Bose–Hubbard model on the Kekulé honeycomb lattice at fixed chemical potential: moment bootstrap

Each site of the infinite Kekulé honeycomb lattice (disjoint hexagons, joined by link bonds) holds any number of bosons, n = b†b. A site has 2 hexagon bonds and 1 link bond.
H = −Σ_hexagon (b_i†b_j + h.c.) − ¼ Σ_link (b_i†b_j + h.c.) + 8 Σ n_i(n_i − 1) − 3 Σ n_i.
Bound e, the lowest energy per site over all particle numbers.

Bounds and proved ranges are rounded outwards (lower ends down, upper ends up). Gaps come from the rounded bounds.

For a first lower bound, dropping (b_i − b_j)†(b_i − b_j) ≥ 0 from every bond leaves 8n(n − 1) − (21/4)n on each site. For n = 0, 1, 2, … this convex function starts 0, −21/4, 11/2, 129/4, so e ≥ −21/4.

Trial states give the upper bounds −3.0085 from a mean-field product with ⟨n⟩ = 0.97 and |⟨b⟩| = 0.29; −3.1663 from a product of clusters of 4 sites. A pair gas starts from n = 1 everywhere, with energy −3. Exciting a bond to the normalized first-order correction to its two sites costs Δ = 16, with matrix element τ = 2 and 1/2 on hexagon and link bonds. Let ψ be the square root of a distribution that excites disjoint bonds with weight y² each, y = 0.12 and 0.029. As ψ ≥ 0 and no off-diagonal element of H is positive, other hops can be dropped, and a bond that is excited with probability w adds at most w(Δ − 2τ/y). The monomer–dimer recursion gives w ≥ 0.0137847 and 0.000794599. With 1 and 1/2 bonds per site that adds at most −0.24627, so e ≤ −3.2462.

The bootstrap works with the moments of a large periodic lattice's ground state, which stays a ground state when averaged over the space group, complex conjugation and the global phase. Let 1 be a neighbour of site 0 across a hexagon bond and 2 be a neighbour across a link bond, and average over the choices. Then
e = −3⟨n⟩ + 8⟨b†²b²⟩ − 2⟨b₀†b₁⟩ − ¼⟨b₀†b₂⟩.
Minimizing this under constraints that the ground state obeys gives a lower bound. For any operators O, the matrix ⟨O†O′⟩ is positive (positivity), and ⟨[H, O]⟩ = 0 (stationarity). As no O can lower the energy, the matrix G(O, O′) = ½⟨O†[H, O′] + O′†[H, O]⟩ is positive too (stability). For example,
G(b, b) = 3⟨n⟩ − 16⟨b†²b²⟩ + 2⟨b₀†b₁⟩ + ¼⟨b₀†b₂⟩
G(b†, b†) = −3 + 29⟨n⟩ + 16⟨b†²b²⟩ − 2⟨b₀†b₁⟩ − ¼⟨b₀†b₂⟩
G(n, n) = 2⟨b₀†b₁⟩ + ¼⟨b₀†b₂⟩
G(b², b²) = −10⟨b†²b²⟩ − 32⟨b†³b³⟩ + 4⟨b₀†²b₀b₁⟩ + ½⟨b₀†²b₀b₂⟩
G(b†b², b†b²) = −13⟨b†²b²⟩ − 45⟨b†³b³⟩ − 16⟨b†⁴b⁴⟩ + 4⟨b₀†²b₀b₁⟩ + ½⟨b₀†²b₀b₂⟩ + 2⟨b₀†³b₀²b₁⟩ + ¼⟨b₀†³b₀²b₂⟩
G(b†², b†²) = 20 + 232⟨n⟩ + 202⟨b†²b²⟩ + 32⟨b†³b³⟩ − 8⟨b₀†b₁⟩ − ⟨b₀†b₂⟩ − 4⟨b₀†²b₀b₁⟩ − ½⟨b₀†²b₀b₂⟩
G(b, b†b²) = −13⟨b†²b²⟩ − 16⟨b†³b³⟩ + 2⟨b₀†²b₀b₁⟩ + ¼⟨b₀†²b₀b₂⟩

The first rung is positivity for the operators 1, b₀², b₀³, and b, b† and n on site 0 and its 3 neighbours. Later rungs add stationarity and stability, which grow with the moments in use, and these groups of operators with their adjoints (not counting any that the first rung has):
hops (6 operators): b_i†b_j, n_j on bonds at site 0
far (30 operators): b within three steps
two-step (18 operators): b_i†b_k for two-step paths that contain site 0
cubics (32 operators): b_i, n_i b_i, n_i b_j, b_i†b_j² on the hops' bonds
pairs (13 operators): b_i², b_i b_j there
quartics (19 operators): b_i†²b_i², b_i†²b_i b_j, n_i n_j there
integers: ⟨O†(n₀ − m)(n₀ − m − 1)O′⟩ is positive, for m = 0…3 and O of degree 2 or less
Each dual certificate is checked in interval arithmetic. Its residual is controlled by a priori bounds ⟨b†ᵏbᵏ⟩ ≤ 1.4, 0.44, 0.13, 0.050, … for k = 1, 2, …, which follow from G(bᵏ, bᵏ) ≥ 0.

Each row keeps the earlier constraints. Where there was a choice, the first column shows the gap that each candidate would leave, and the best was taken. Gaps to −3.2462 are relative to the size of the best trial state's retained hopping energy, which is 0.473.
gap if added | added | moments | largest matrix | e ≥ | gap | seconds (other candidates excluded)
– | first rung | 11 | 5 | −5.2501 | 424% | 0.02
– | stationarity and stability | 20 | 5 | −5.2501 | 424% | 0.03
hops 122%, far 424%, two-step 294%, cubics 32%, pairs 424%, quartics 424%, integers 422%* | cubics | 78 | 20 | −3.3970 | 32% | 0.09
hops 32%, far 19%, two-step 31%, pairs 25%, quartics 32%, integers 21% | far | 186 | 35 | −3.3376 | 19% | 0.2
hops 19%, two-step 19%, pairs 9.2%, quartics 19%, integers 8.6% | integers | 255 | 35 | −3.2871 | 8.6% | 0.4
hops 8.6%, two-step 8.6%, pairs 8.6%, quartics 8.6% | pairs | 287 | 35 | −3.2867 | 8.6% | 0.6
hops 8.6%, two-step 8.6%, quartics 8.3% | quartics | 321 | 35 | −3.2854 | 8.3% | 0.4
hops 7.8%, two-step 8.1% | hops | 865 | 35 | −3.2830 | 7.8% | 2
– | two-step | 874 | 48 | −3.2793 | 7.0% | 3
The last rung has 128 stationarity equations. Its gap is 49% without stability, 11% without cubics, 11% without far, 8.6% without quartics, 8.1% without hops, 7.8% without two-step, 7.7% without integers, 7.3% without stationarity and 7.1% without pairs. An asterisk means that the solver stalled short of the optimum, and the entry is the best that was certified with those constraints or some of them.

Some optimal moments of the first and last rungs follow. They are uncertified, and quantities at an optimum use their unrounded values. Extremizing a moment on the last rung, with the energy held below the best trial state's, proves a range for it. A dash marks a first-rung moment that isn't in e.
moment | first rung | last rung | proved range
⟨n⟩ | 1.000 | 0.986 | 0.935 to 1.003
⟨b†²b²⟩ | 0.000 | 0.035 | 0.027 to 0.041
⟨b₀†b₁⟩ | 1.00 | 0.28 | 0.22 to 0.34
⟨b₀†b₂⟩ | 1.00 | 0.13 | −0.02 to 0.24
⟨n₀n₁⟩ | – | 0.95 | 0.85 to 1.00
⟨b†³b³⟩ | – | 0.00039 | 0.00006 to 0.00060
At the last optimum, G(b, b†b²)² ≤ G(b, b) G(b†b², b†b²) reads 0.175² ≤ 3.00 × 0.104. The bounds leave open whether the density is exactly 1. Maximizing e under the same constraints, with no trial state, gives e ≤ −3.1405. In all, −3.2793 ≤ e ≤ −3.2462. Fitted to the last rung's moments, the operator A ≈ b₀ + 14.2n₀b₀ − 1.66 Σ_hexagon b_j − 0.76 Σ_link b_j − 0.13n₀ Σ_hexagon b_j + 0.3n₀ Σ_link b_j − 1.39 Σ_hexagon n_j b_j + 0.039 Σ_link n_j b_j has ⟨A†A⟩ = 0.046 before rounding, against 0.99 for its first term alone, so its square is a nearly tight constraint.

With stationarity, stability, cubics, far and integers added, at other chemical potentials:
coefficient of Σ n | e ≥ | trial state's e | ⟨n⟩
1 | −0.36 | −0.24 | 0.22 to 0.57
−7 | −7.284 | −7.246 | 0.990 to 1.016
−11 | −11.35 | −11.24 | 0.99 to 1.25